Borromean windows of ABCD and its parts, in soft-core wells

Particles move in the three-dimensional continuum at zero total momentum, with H = Σkᵢpᵢ² + gΣxᵢⱼ v(rᵢⱼ), p = −i∇ and v(r) = exp(−(r/0.5)²) − exp(−r²). Here k = ħ²/2m is 1/2 for A, 1 for B, 1 for C and 1 for D, and x is 1 for AB, 0.85 for AC, 1 for AD, 1.3 for BC, 1.3 for BD and 0 for CD. For ABC, ABD, ACD, BCD and ABCD, numbered as written, bound the critical g above which H has negative spectrum. Which can be bound while none of their parts is?

Bounds are rounded outwards (lower ones down, upper ones up), which can only narrow a proved window. The table's ratios come from the printed bounds, and are also rounded outwards.

Counting nodes at zero energy shows that p² + gv first binds at g₀ ∈ [3.3324, 3.3325]. So a pair binds at g₀(kᵢ + kⱼ)/x, which is in [4.998, 4.999] for AB, [5.880, 5.881] for AC, [4.998, 4.999] for AD, [5.126, 5.127] for BC and [5.126, 5.127] for BD.
If the kinetic energy T is at least Σaᵢⱼpᵢⱼ², with each pᵢⱼ conjugate to rᵢⱼ, then H ≥ 0 for g ≤ g₀ min(a/x). The naive shares (kᵢ + kⱼ)/(number of bodies − 1) drop each pair's overall motion, and Hall and Post's (kᵢ + kⱼ)(mᵢ + mⱼ)/Σm do not. Better still, take a simplex with squared edges Dᵢⱼ, put (Dⱼₗ − Dᵢₗ)/2Dᵢⱼ of each spectator's pₗ into pᵢⱼ, match T whenever pᵢ = −pⱼ and the rest vanish, and tune D until a is nearly proportional to x. Shares and their equations are exact rationals, used unrounded, and decimals of a/x are rounded down. In the other direction, a trial state has negative energy above g = ⟨T⟩/⟨−Σxv⟩.

ABC. For AB, AC and BC, the naive a/x = (3/4, 15/17, 10/13) gives 2.499, and Hall and Post's (9/8, 45/34, 10/13) gives 2.563. Edges D₁₂ = 37, D₁₃ = 40 and D₂₃ = 44 give p₁₂ = (p₁ − p₂)/2 + (2/37)p₃, p₁₃ = (p₁ − p₃)/2 + (7/80)p₂ and p₂₃ = (p₂ − p₃)/2 + (3/88)p₁. Matching needs
a₁₂ + 0.1702 a₁₃ + 0.2171 a₂₃ ≈ 1.5
0.1989 a₁₂ + a₁₃ + 0.2853 a₂₃ ≈ 1.5
0.3070 a₁₂ + 0.3452 a₁₃ + a₂₃ ≈ 2
so T ≈ 1.050 p₁₂² + 0.9014 p₁₃² + 1.367 p₂₃². Now a/x ≥ (1.049, 1.060, 1.051), and nothing binds up to 3.495. A Gaussian with ⟨r²⟩ ≈ (3.42, 3.65, 3.95) has ⟨T⟩ ≤ 2.027 and ⟨Σxv⟩ ≤ −0.4014, so its energy is negative from g = 5.050.

ABD. For AB, AD and BD, the naive a/x = (3/4, 3/4, 10/13) gives 2.499, and Hall and Post's (9/8, 9/8, 10/13) gives 2.563. Edges D₁₂ = 17, D₁₃ = 17 and D₂₃ = 20 give p₁₂ = (p₁ − p₂)/2 + (3/34)p₃, p₁₃ = (p₁ − p₃)/2 + (3/34)p₂ and p₂₃ = (p₂ − p₃)/2. Matching needs
a₁₂ + (49/289) a₁₃ + (1/4) a₂₃ = 3/2
(49/289) a₁₂ + a₁₃ + (1/4) a₂₃ = 3/2
(100/289) a₁₂ + (100/289) a₁₃ + a₂₃ = 2
so T = (289/288) p₁₂² + (289/288) p₁₃² + (47/36) p₂₃². Now a/x ≥ (1.003, 1.003, 1.004), and nothing binds up to 3.342. A Gaussian with ⟨r²⟩ ≈ (3.50, 3.50, 4.02) has ⟨T⟩ ≤ 2.022 and ⟨Σxv⟩ ≤ −0.4201, so its energy is negative from g = 4.814.

ACD. For AC and AD, the naive a/x = (15/17, 3/4) gives 2.499, and Hall and Post's (45/34, 9/8) gives 3.748. Better, C's motion relative to AD has the kinetic coefficient 4/3, which its own pairs can share, and that holds them unbound up to g₀ × (4/3)/0.85 ≥ 5.227. So AD's bound, 4.998, applies to ACD too.

BCD. For BC and BD, the naive a/x = (10/13, 10/13) gives 2.563, and Hall and Post's (40/39, 40/39) gives 3.417. Edges D₁₂ = 26, D₁₃ = 26 and D₂₃ = 38 give p₁₂ = (p₁ − p₂)/2 + (3/13)p₃, p₁₃ = (p₁ − p₃)/2 + (3/13)p₂ and p₂₃ = (p₂ − p₃)/2. Matching needs
a₁₂ + (49/676) a₁₃ + (1/4) a₂₃ = 2
(49/676) a₁₂ + a₁₃ + (1/4) a₂₃ = 2
(361/676) a₁₂ + (361/676) a₁₃ + a₂₃ = 2
so T = (676/363) p₁₂² + (676/363) p₁₃² + (4/363) p₂₃². Now a/x ≥ (1.432, 1.432), and nothing binds up to 4.771. A Gaussian with ⟨r²⟩ ≈ (3.67, 3.67, 5.38) has ⟨T⟩ ≤ 2.286 and ⟨Σxv⟩ ≤ −0.3325, so its energy is negative from g = 6.876.

ABCD. For AB, AC, AD, BC and BD, the naive a/x = (1/2, 10/17, 1/2, 20/39, 20/39) gives 1.666, and Hall and Post's (9/10, 18/17, 9/10, 8/13, 8/13) gives 2.050. Edges D₁₂ = 54, D₁₃ = 75, D₁₄ = 63, D₂₃ = 82, D₂₄ = 72 and D₃₄ = 103 give p₁₂ = (p₁ − p₂)/2 + (7/108)p₃ + (1/12)p₄, p₁₃ = (p₁ − p₃)/2 + (14/75)p₂ + (4/15)p₄, p₁₄ = (p₁ − p₄)/2 + (1/7)p₂ + (2/9)p₃, p₂₃ = (p₂ − p₃)/2 + (21/164)p₁ + (31/164)p₄, p₂₄ = (p₂ − p₄)/2 + (1/16)p₁ + (7/48)p₃ and p₃₄ = (p₃ − p₄)/2 − (6/103)p₁ − (5/103)p₂. Matching needs
a₁₂ + 0.0982 a₁₃ + 0.1276 a₁₄ + 0.1383 a₂₃ + 0.1914 a₂₄ + (9.4×10⁻⁵) a₃₄ ≈ 1.5
0.1894 a₁₂ + a₁₃ + 0.0772 a₁₄ + 0.3944 a₂₃ + 0.0069 a₂₄ + 0.3116 a₃₄ ≈ 1.5
0.1736 a₁₂ + 0.0544 a₁₃ + a₁₄ + 0.0037 a₂₃ + 0.3164 a₂₄ + 0.1951 a₃₄ ≈ 1.5
0.3190 a₁₂ + 0.4715 a₁₃ + 0.0063 a₁₄ + a₂₃ + 0.1254 a₂₄ + 0.3009 a₃₄ ≈ 2
0.3403 a₁₂ + 0.0064 a₁₃ + 0.4133 a₁₄ + 0.0967 a₂₃ + a₂₄ + 0.2038 a₃₄ ≈ 2
0.00034 a₁₂ + 0.5878 a₁₃ + 0.5216 a₁₄ + 0.4748 a₂₃ + 0.4171 a₂₄ + a₃₄ ≈ 2
so T ≈ 0.9151 p₁₂² + 0.7789 p₁₃² + 0.9171 p₁₄² + 1.184 p₂₃² + 1.189 p₂₄² + 0.005368 p₃₄². Now a/x ≥ (0.9151, 0.9163, 0.9170, 0.9109, 0.9146), and nothing binds up to 3.035. A Gaussian with ⟨r²⟩ ≈ (3.04, 3.90, 3.52, 4.22, 3.96, 5.43) has ⟨T⟩ ≤ 3.026 and ⟨Σxv⟩ ≤ −0.6879, so its energy is negative from g = 4.399.

Sums of correlated Gaussians (their number and time in brackets) give upper bounds. A cluster also has negative spectrum once any part of it does, which gives the better upper bound 4.999 for ACD (from AD). The last column is the critical g relative to the g at which one of the cluster's pairs first binds, so it is at most 1.
cluster | critical g ≥ | ≤, small basis | ≤, large basis | ratio
ABC | 3.495 | 4.222 (8, 0.2 s) | 4.173 (32, 1.1 s) | [0.699, 0.835]
ABD | 3.342 | 4.022 (8, 0.2 s) | 3.981 (32, 0.9 s) | [0.668, 0.797]
ACD | 4.998 | 5.026 (8, 0.1 s) | 5.005 (32, 1.2 s) | [0.999, 1.000]
BCD | 4.771 | 5.235 (8, 0.2 s) | 5.098 (32, 0.7 s) | [0.930, 0.995]
ABCD | 3.035 | 3.804 (10, 0.3 s) | 3.747 (48, 3.2 s) | [0.607, 0.750]
ABC is bound with no bound part for 4.173 < g ≤ 4.998. ABD is bound with no bound part for 3.981 < g ≤ 4.998. ACD has exactly the critical g of AD, and so no window. BCD is bound with no bound part for 5.098 < g ≤ 5.126. ABCD has negative spectrum before any pair does, but ABD is only excluded up to 3.342, so which of them binds first is undecided.